Exactly solvable pieces for the mixed-spin (1/2, 3/2) Heisenberg model on a bond-depleted diamond lattice, J = (2/3, 2/3, 1, 1)

Spins 1/2 (A and C sites) and 3/2 (B sites) sit on an infinite diamond lattice with 1/8 of its bonds removed. Its 3D cell has eight sites (A1 to A4, B1, B2, C1, C2), and C2(0,1,1) is C2 shifted by (0,1,1) cells. Each cell's 14 bonds form four symmetry classes:
class 1, J₁ = 2/3: A1–C1, A2–C2, A3–C1, A4–C2(0,1,1) (making three-site paths)
class 2, J₂ = 2/3: A1–B2(0,−1,0), A2–B1, A3–B2(0,0,1), A4–B1 (making three-site paths)
class 3, J₃ = 1: A1–A2, A1–A2(1,0,0), A3–A4, A3–A4(1,0,0) (making chains)
class 4, J₄ = 1: B1–B2, B1–B2(−1,0,0) (making chains)
H = Σ J Sᵢ·Sⱼ counts each bond once, with ħ = 1. Bound the ground-state energy per site, e.

Decimal bounds are rounded outwards (lower ones down, upper ones up). Gaps and percentages come from the printed numbers.

Let cₖ be the mean of ⟨S·S⟩ over class k. The classes have 1/2, 1/2, 1/2 and 1/4 bonds per site, so e = (1/3)c₁ + (1/3)c₂ + (1/2)c₃ + (1/4)c₄. An operator inequality on a small piece, averaged over its symmetry copies, constrains c₁, c₂, c₃ and c₄ in any state. Minimizing e under such constraints gives a lower bound. A piece's sites are numbered as listed, and a sum of spins shares its letter with its quantum number.

Single bonds allow −3/4 ≤ c₁, c₃ ≤ 1/4 for spins 1/2 and 1/2, −5/4 ≤ c₂ ≤ 3/4 for spins 1/2 and 3/2 and −15/4 ≤ c₄ ≤ 9/4 for spins 3/2 and 3/2, so e ≥ −95/48, with the optimum c = (−3/4, −5/4, −3/4, −15/4).

Stars.
(a) On the two-arm star {C1, A1, A3}, K = S₂+S₃ and T = S₁+K give S₁·K = (1/2)T(T+1) − (1/2)K(K+1) − 3/8, with minimum −1 at (K, T) = (1, 1/2) (next 0 at (0, 1/2), then 1/2 at (1, 3/2)). Its two bonds of class 1 give 2c₁ ≥ −1, which the last optimum's −3/2 violates.
(b) On the three-arm star {A1, A2, C1, A2(1,0,0)}, K = S₂+S₃+S₄ and T = S₁+K give S₁·K = (1/2)T(T+1) − (1/2)K(K+1) − 3/8, with minimum −5/4 at (K, T) = (3/2, 1) (next −3/4 at (1/2, 0), then 1/4 at (1/2, 1)). Its bonds 1–3 (class 1) and 1–2, 1–4 (class 3) give c₁ + 2c₃ ≥ −5/4, which the last optimum's −9/4 violates.
(c) On the four-arm star {B1, A2, A4, B2, B2(−1,0,0)}, K = S₂+S₃+S₄+S₅ and T = S₁+K give S₁·K = (1/2)T(T+1) − (1/2)K(K+1) − 15/8, with minimum −15/2 at (K, T) = (4, 5/2) (next −6 at (3, 3/2), then −9/2 at (2, 1/2)). Its bonds 1–2, 1–3 (class 2) and 1–4, 1–5 (class 4) give 2c₂ + 2c₄ ≥ −15/2, which the last optimum's −10 violates.
(d) On the four-arm star {A1, A2, C1, A2(1,0,0), B2(0,−1,0)}, K = S₂+S₃+S₄+S₅ and T = S₁+K give S₁·K = (1/2)T(T+1) − (1/2)K(K+1) − 3/8, with minimum −2 at (K, T) = (3, 5/2) (next −3/2 at (2, 3/2), then −1 at (1, 1/2)). Its bonds 1–3 (class 1), 1–5 (class 2) and 1–2, 1–4 (class 3) give c₁ + c₂ + 2c₃ ≥ −2, which the last optimum's −7/2 violates.
By (a), (b), (c) and (d), e = (1/24)(2c₁) + (1/6)(c₁ + 2c₃) + (1/8)(2c₂ + 2c₄) + (1/12)(c₁ + c₂ + 2c₃) ≥ −1/24 − 5/24 − 15/16 − 1/6 = −65/48, now at c = (−1/2, −3/4, −3/8, −3).

Trial states give upper bounds.
Put A2, A4, B2 and C1 down and A1, A3, B1 and C2 up in every cell. Then 4 of 4, 4 of 4, 4 of 4 and 2 of 2 bonds are antiparallel, so c = (−1/4, −3/4, −1/4, −9/4) and e ≤ −49/48 < −1.0208.
On each antiparallel bond, with i up and j down, now apply exp(−2iθ SˣᵢSʸⱼ), and write s = sin θ, u = cos θ. These gates commute, and a partner of spin S shortens a site's mean spin by u^(2S). Summing 2S over a site's partners gives m = 6 (A1, A2, A3, A4), 8 (B1, B2) and 2 (C1, C2). With g = uᵐ⁻¹, a gated bond's ⟨S·S⟩ is multiplied by gᵢgⱼ + s(gᵢ + gⱼ):
  c₁ = −(1/4)u⁶ − (1/4)su − (1/4)su⁵
  c₂ = −(3/4)u¹² − (3/4)su⁵ − (3/4)su⁷
  c₃ = −(1/4)u¹⁰ − (1/2)su⁵
  c₄ = −(9/4)u¹⁴ − (9/2)su⁷
At s = 0.15, c ≈ (−0.3060, −0.8644, −0.2940, −2.5420) and e ≤ −1.1726.

Each row keeps the pieces above it, except in the last column. Gaps run from the exact fractions above to the −1.1726 of the gated state, relative to its magnitude.
pieces added | inequalities kept for these pieces (the strongest for each left side) | e ≥ | gap | e ≥ from these and single bonds
single bonds | 8 | −1.9792 | 69% | −1.9792
stars | 14 | −1.3542 | 15% | −1.3542
Of the inequalities kept in all rows together, ten aren't printed above, as no bound in the table needs them.

So −1.3542 ≤ e ≤ −1.1726. The gated state leaves slack 0.3880 in (a), 0.3560 in (b), 0.6872 in (c) and 0.2416 in (d). Multiplied by 1/24, 1/6, 1/8 and 1/12, that is 9%, 33%, 47% and 11% of the gap of 0.1816. With e ≤ −1.1726, the inequalities above force c₁ ≥ −0.500; c₂ ≤ 0.358; c₃ ≤ 0.072; c₄ ≤ −2.107.

Varying J₄ alone also uses:
  c₁ + c₂ + c₃ ≥ −7/4, from equal weights on the three-arm star {A1, A2, C1, B2(0,−1,0)}
  c₂ + 2c₄ ≥ −27/4, from equal weights on the three-arm star {B1, A2, B2, B2(−1,0,0)}
The bound is then a broken line:
J₄ | optimal c | e ≥
0 to 1/3 | (−1/2, −1, −1/4, −11/4) | −5/8 − (11/16)J₄
1/3 to 2 | (−1/2, −3/4, −3/8, −3) | −29/48 − (3/4)J₄